Closed-form bounds for a benzenoid C₃₄H₂₀ hydrocarbon of eight rings in the Hubbard model

The molecule is C₃₄H₂₀, with the SMILES c1ccc2c(c1)ccc1ccc3cc4cc5c(ccc6ccc7ccccc7c65)cc4cc3c12. Its 34 carbons, numbered in that order, have one π orbital each, and the 41 bonds are 1–2–3–4–5–6, 7–8–…–29, 30–31–32–33–34, 1–6, 4–34, 5–7, 9–34, 12–33, 14–31, 16–29, 17–30, 20–29 and 23–28. The Hamiltonian is H = −t Σ hᵢⱼ + U Σ nᵢ↑nᵢ↓, where hᵢⱼ = Σσ (c†ᵢσ cⱼσ + h.c.) hops along a bond. Here t = 1 and U = 1, so energies are in units of t.

We bracket E₀, the lowest energy of this finite lattice model with 34 π electrons, from the bond graph and its spectrum. Working figures are rounded, while bounds come from interval arithmetic.

Bounds are rounded outwards (lower ones down, upper ones up), and working figures to the nearest. Gaps and percentages come from the printed bounds.

The graph is bipartite, with the 17 atoms 1, 3, 5, 8, 10, 12, 14, 16, 18, 20, 22, 24, 26, 28, 30, 32 and 34 on one sublattice and 17 on the other, so by Lieb's theorem the ground state has spin 0. Its adjacency matrix A has no zero eigenvalues, and the eigenvalues are ±x, where y = x² solves y¹⁷ − 41y¹⁶ + 758y¹⁵ − … − 1521 = 0. So x = 2.56909, 2.48140, 2.26024, 2.05144, 1.85440, 1.64708, 1.50816, 1.46290, 1.37171, 1.26477, 1.14838, 1.13117, 0.89362, 0.75568, 0.63808, 0.63365 and 0.31819. Dropping the repulsion gives E₀ ≥ −2Σx ≥ −47.980.

At half filling the repulsion equals 0.5Σ(nᵢ − 1)². Shared equally among each atom's bonds, it leaves 41 dimers, whose lowest states are singlets at w/2 − √(w²/4 + 4), with w the mean of 1/degree over the two ends.

degrees | bonds | w | energy ≥
2 and 2 | 10 | 1/2 | −1.7656
2 and 3 | 20 | 5/12 | −1.8025
3 and 3 | 11 | 1/3 | −1.8403

These add up to −73.9493, worse than dropping the repulsion. Give each atom all of its repulsion and half of each hop. Its d neighbours act as one orbital with hopping √d/2, so that star's lowest energy is 0.25 − √(0.0625 + d). With 20 of degree 2 and 14 of degree 3, E₀ ≥ −20×1.1862 − 14×1.5000 = −44.7240.

Langer and Mattis's bound splits H − 8.5 by spin, into two copies of Tσ + 0.25Σsᵢ(nᵢσ − ½), where Tσ is one spin's hopping and sᵢ = 2nᵢ,−σ − 1 = ±1 is conserved. With s the diagonal matrix of those signs, each is at least −½tr√(A² + 0.0625 − 0.25(As + sA)). Changing sign on one sublattice reverses only the last term, so by concavity it can be dropped:
E₀ ≥ 8.5 − tr√(A² + 0.0625) ≈ 8.5 − 2(2.5812 + 2.4940 + 2.2740 + 2.0666 + 1.8712 + 1.6659 + 1.5287 + 1.4841 + 1.3943 + 1.2892 + 1.1753 + 1.1585 + 0.9279 + 0.7960 + 0.6853 + 0.6812 + 0.4047) = −40.4562, and the certified bound is E₀ ≥ −40.457.

From above, the free determinant has double occupancy 1/4 on each atom, so E₀ ≤ 8.5 − 2Σx ≤ −39.479.

The free determinant Φ can also be mixed with Σ(nᵢ↑ − ½)(nᵢ↓ − ½)Φ. Φ's bond orders pᵢⱼ = (sign A)ᵢⱼ are 0.614 (1–2), 0.714 (1–6), 0.711 (2–3), 0.575 (3–4), 0.529 (4–5), 0.496 (4–34), 0.568 (5–6), 0.525 (5–7), 0.755 (7–8), 0.529 (8–9), 0.505 (9–10), 0.581 (9–34), 0.773 (10–11), 0.503 (11–12), 0.630 (12–13), 0.485 (12–33), 0.580 (13–14), 0.576 (14–15), 0.469 (14–31), 0.641 (15–16) and 0.471 (16–29) up to symmetry. Before rounding, they have Σp⁴ = 5.687 over all pairs and Σp³ = 8.809 over bonds. By Wick's theorem the new state has norm² v = (34 + 2×5.687)/16 = 2.836, and lies (47.980 + 2×8.809)/(4v) = 5.783 above Φ. This two-state mixture has about −39.480 + 2.8915 − √(2.8915² + v), and gives E₀ ≤ −39.934.

With the two-state mixture, −40.457 ≤ E₀ ≤ −39.934, a gap of 1.3% of that state's binding energy from separate atoms. Redoing the closed-form constructions at other U gives:

U | E₀ ≥ | ≤ free determinant | ≤ two-state mixture | gap to the best of these
0.25 | −45.919 | −45.854 | −45.885 | 0.074%
0.5 | −43.981 | −43.729 | −43.850 | 0.30%
2 | −34.604 | −30.979 | −32.527 | 6.4%
3 | −29.996 | −22.479 | −25.409 | 18%
4 | −26.316 | −13.979 | −18.418 | 43%